Ternary alloy on the tetragonal lattice of chains: how to share the energy among clusters

The infinite tetragonal lattice of chains consists of the integer points (x, y, z), with metric R² = 3x² + 3y² + z². Each site holds an atom X, Y or Z. An X or Y has the energy −μ, and a pair of them has V, labelled by its symmetry class and species. Z has no energy.

class | R² | example | pairs per site
1 | 1 | (0,0,0) to (0,0,1) | 1
2 | 3 | (0,0,0) to (1,0,0) | 2

Bound the ground-state energy per site, E₀, for (V₁_XX, V₁_YY, V₁_XY, V₂_XX, V₂_YY, V₂_XY, μ_X, μ_Y) = (10, −2, −10, 6, 4, 9, 3, 12), (10, 2, 4, −3, 2, 2, 3, 8) and (20, 8, 21, 6, 5, −7, 11, 17).

With θ and P the fractions of sites and of ordered pairs that hold those species, the energy per site is E = V₁_XX P₁_XX + V₁_YY P₁_YY + 2V₁_XY P₁_XY + 2V₂_XX P₂_XX + 2V₂_YY P₂_YY + 4V₂_XY P₂_XY − μ_X θ_X − μ_Y θ_Y. If a cluster's energy ε averages to E over its symmetry images, then E₀ ≥ min ε. Equal shares divide each coefficient by the number of such terms in the cluster. Optimized shares, from a linear program, move weight between terms that are congruent under the lattice's symmetries. Consistent marginals also allow differences of congruent products that are not in H, which average to zero too. Every bound is checked exactly on all states. The clusters need not be nested, and a site's letter also stands for its value.

sites | cluster | terms in θ_X, θ_Y, P₁_XX, P₁_YY, P₁_XY, P₂_XX, P₂_YY, P₂_XY | states up to symmetry
4 | a (0,0,0), b (1,0,0), c (0,0,1), d (1,0,1) | 4, 4, 2, 2, 4, 2, 2, 4 | 27
5 | a (0,0,−1), b (−1,0,0), c (0,0,0), d (1,0,0), e (0,0,1) | 5, 5, 2, 2, 4, 2, 2, 4 | 108
6 | a (0,0,0), b (1,0,0), c (0,0,1), d (1,0,1), e (0,0,2), f (1,0,2) | 6, 6, 4, 4, 8, 3, 3, 6 | 216
8 | a (0,0,0), b (1,0,0), c (0,1,0), d (1,1,0), e (0,0,1), f (1,0,1), g (0,1,1), k (1,1,1) | 8, 8, 4, 4, 8, 8, 8, 16 | 549

The 4-site cluster can be checked by hand. The table below lists its states up to symmetry, with their sums of the terms in θ_X, θ_Y, P₁_XX, P₁_YY, P₁_XY, P₂_XX, P₂_YY, P₂_XY, and their energies.
For (10, −2, −10, 6, 4, 9, 3, 12), equal shares for (θ_X, θ_Y, P₁_XX, P₁_YY, P₁_XY, P₂_XX, P₂_YY, P₂_XY) are (−3/4, −3, 5, −1, −5, 6, 4, 9), which gives ε₁ ≥ −35/4.
For (10, 2, 4, −3, 2, 2, 3, 8), equal shares are (−3/4, −2, 5, 1, 2, −3, 2, 2), which gives ε₂ ≥ −9/2.
For (20, 8, 21, 6, 5, −7, 11, 17), equal shares are (−11/4, −17/4, 10, 4, 21/2, 6, 5, −7), which gives ε₃ ≥ −57/4.

abcd | sums of its terms | 4ε₁ | 4ε₂ | 4ε₃
ZZZZ | 0, 0, 0, 0, 0, 0, 0, 0 | 0 | 0 | 0
ZZZX | 1, 0, 0, 0, 0, 0, 0, 0 | −3 | −3 | −11
ZZZY | 0, 1, 0, 0, 0, 0, 0, 0 | −12 | −8 | −17
ZZXX | 2, 0, 0, 0, 0, 1, 0, 0 | 18 | −18 | 2
ZZXY | 1, 1, 0, 0, 0, 0, 0, 1 | 21 | −3 | −56
ZZYY | 0, 2, 0, 0, 0, 0, 1, 0 | −8 | −8 | −14
ZXZX | 2, 0, 1, 0, 0, 0, 0, 0 | 14 | 14 | 18
ZXZY | 1, 1, 0, 0, 1, 0, 0, 0 | −35 | −3 | 14
ZXXZ | 2, 0, 0, 0, 0, 0, 0, 0 | −6 | −6 | −22
ZXXX | 3, 0, 1, 0, 0, 1, 0, 0 | 35 | −1 | 31
ZXXY | 2, 1, 0, 0, 1, 0, 0, 1 | −2 | 2 | −25
ZXYZ | 1, 1, 0, 0, 0, 0, 0, 0 | −15 | −11 | −28
ZXYX | 2, 1, 1, 0, 0, 0, 0, 1 | 38 | 14 | −27
ZXYY | 1, 2, 0, 0, 1, 0, 1, 0 | −31 | −3 | 17
ZYZY | 0, 2, 0, 1, 0, 0, 0, 0 | −28 | −12 | −18
ZYXX | 2, 1, 0, 0, 1, 1, 0, 0 | −14 | −18 | 27
ZYXY | 1, 2, 0, 1, 0, 0, 0, 1 | 5 | −7 | −57
ZYYZ | 0, 2, 0, 0, 0, 0, 0, 0 | −24 | −16 | −34
ZYYX | 1, 2, 0, 0, 1, 0, 0, 1 | −11 | −3 | −31
ZYYY | 0, 3, 0, 1, 0, 0, 1, 0 | −24 | −12 | −15
XXXX | 4, 0, 2, 0, 0, 2, 0, 0 | 76 | 4 | 84
XXXY | 3, 1, 1, 0, 1, 1, 0, 1 | 39 | 7 | 28
XXYY | 2, 2, 0, 0, 2, 1, 1, 0 | −30 | −10 | 72
XYXY | 2, 2, 1, 1, 0, 0, 0, 2 | 58 | 18 | −56
XYYX | 2, 2, 0, 0, 2, 0, 0, 2 | 2 | 10 | −28
XYYY | 1, 3, 0, 1, 1, 0, 1, 1 | −11 | 1 | −12
YYYY | 0, 4, 0, 2, 0, 0, 2, 0 | −24 | −8 | 4

For (10, −2, −10, 6, 4, 9, 3, 12), take species Y at (0,0,0); species X at (0,0,1); otherwise species Z, with periods (0,0,2), (1,1,0), (1,−1,0) (4-site cell). Its moments (θ_X, θ_Y, P₁_XX, P₁_YY, P₁_XY, P₂_XX, P₂_YY, P₂_XY) are (1/4, 1/4, 0, 0, 1/4, 0, 0, 0), so E₀ ≤ −35/4. The table gives a lowest state of each cluster under equal shares, and its lower bounds. Gaps, in brackets, are relative to the ordering energy (a uniformly random configuration’s energy minus this one’s), −1/9 + 35/4 = 311/36. An entry “same” repeats the bound to its left.

sites | lowest state | equal | optimized | marginals
4 | ZXZY | −35/4 | same | same
5 | YZXZY | −77/5 (77%) | −9 (2.9%) | −35/4
6 | YYXXYY | −29/3 (11%) | −35/4 | same
8 | ZXXZZYYZ | −35/4 | same | same

So E₀ = −35/4. On 5 sites equal shares pick YZXZY, which, averaged over the cluster's symmetries, gives ⟨bʸ⟩ = 0 but ⟨aʸ⟩ = 1 (aˣ is 1 if a holds X, and otherwise 0), although these are congruent. On 5 sites optimized shares still allow ZXZXZ (1/3), XYYYX (1/3) and YZXZY (1/3), which give ⟨aˣbʸ⟩ = 1/3 but ⟨aʸbˣ⟩ = 0.

For (10, 2, 4, −3, 2, 2, 3, 8), take species Y where 2x + 2y + z ≡ 0 mod 4; species Z for 2; otherwise species X (4-site cell). Its moments are (1/2, 1/4, 0, 0, 1/4, 1/2, 0, 0), so E₀ ≤ −9/2. Gaps, in brackets, are relative to the ordering energy, −7/9 + 9/2 = 67/18.

sites | lowest state | equal | optimized | marginals
4 | ZZXX | −9/2 | same | same
5 | ZXXXZ | −39/5 (89%) | −5 (13%) | −9/2
6 | XXZZXX | −6 (40%) | −9/2 | same
8 | ZZZZXXXX | −9/2 | same | same

So E₀ = −9/2. On 5 sites equal shares pick ZXXXZ, which gives ⟨cˣ⟩ = 1 but ⟨aˣ⟩ = 0.

For (20, 8, 21, 6, 5, −7, 11, 17), take species X at (0,0,0); species Z at (0,0,1); otherwise species Y, with periods (0,0,2), (1,1,0), (1,−1,0) (4-site cell). Its moments are (1/4, 1/2, 0, 1/2, 0, 0, 0, 1/4), so E₀ ≤ −57/4. Gaps, in brackets, are relative to the ordering energy, −20/9 + 57/4 = 433/36.

sites | lowest state | equal | optimized | marginals
4 | ZYXY | −57/4 | same | same
5 | ZYXYZ | −23 (73%) | −16 (15%) | −57/4
6 | XYZZXY | −56/3 (37%) | −57/4 | same
8 | ZYYZXYYX | −57/4 | same | same

So E₀ = −57/4.

The linear programs for the two largest clusters took 0.1 s on 6 sites and 0.2 s on 8 sites.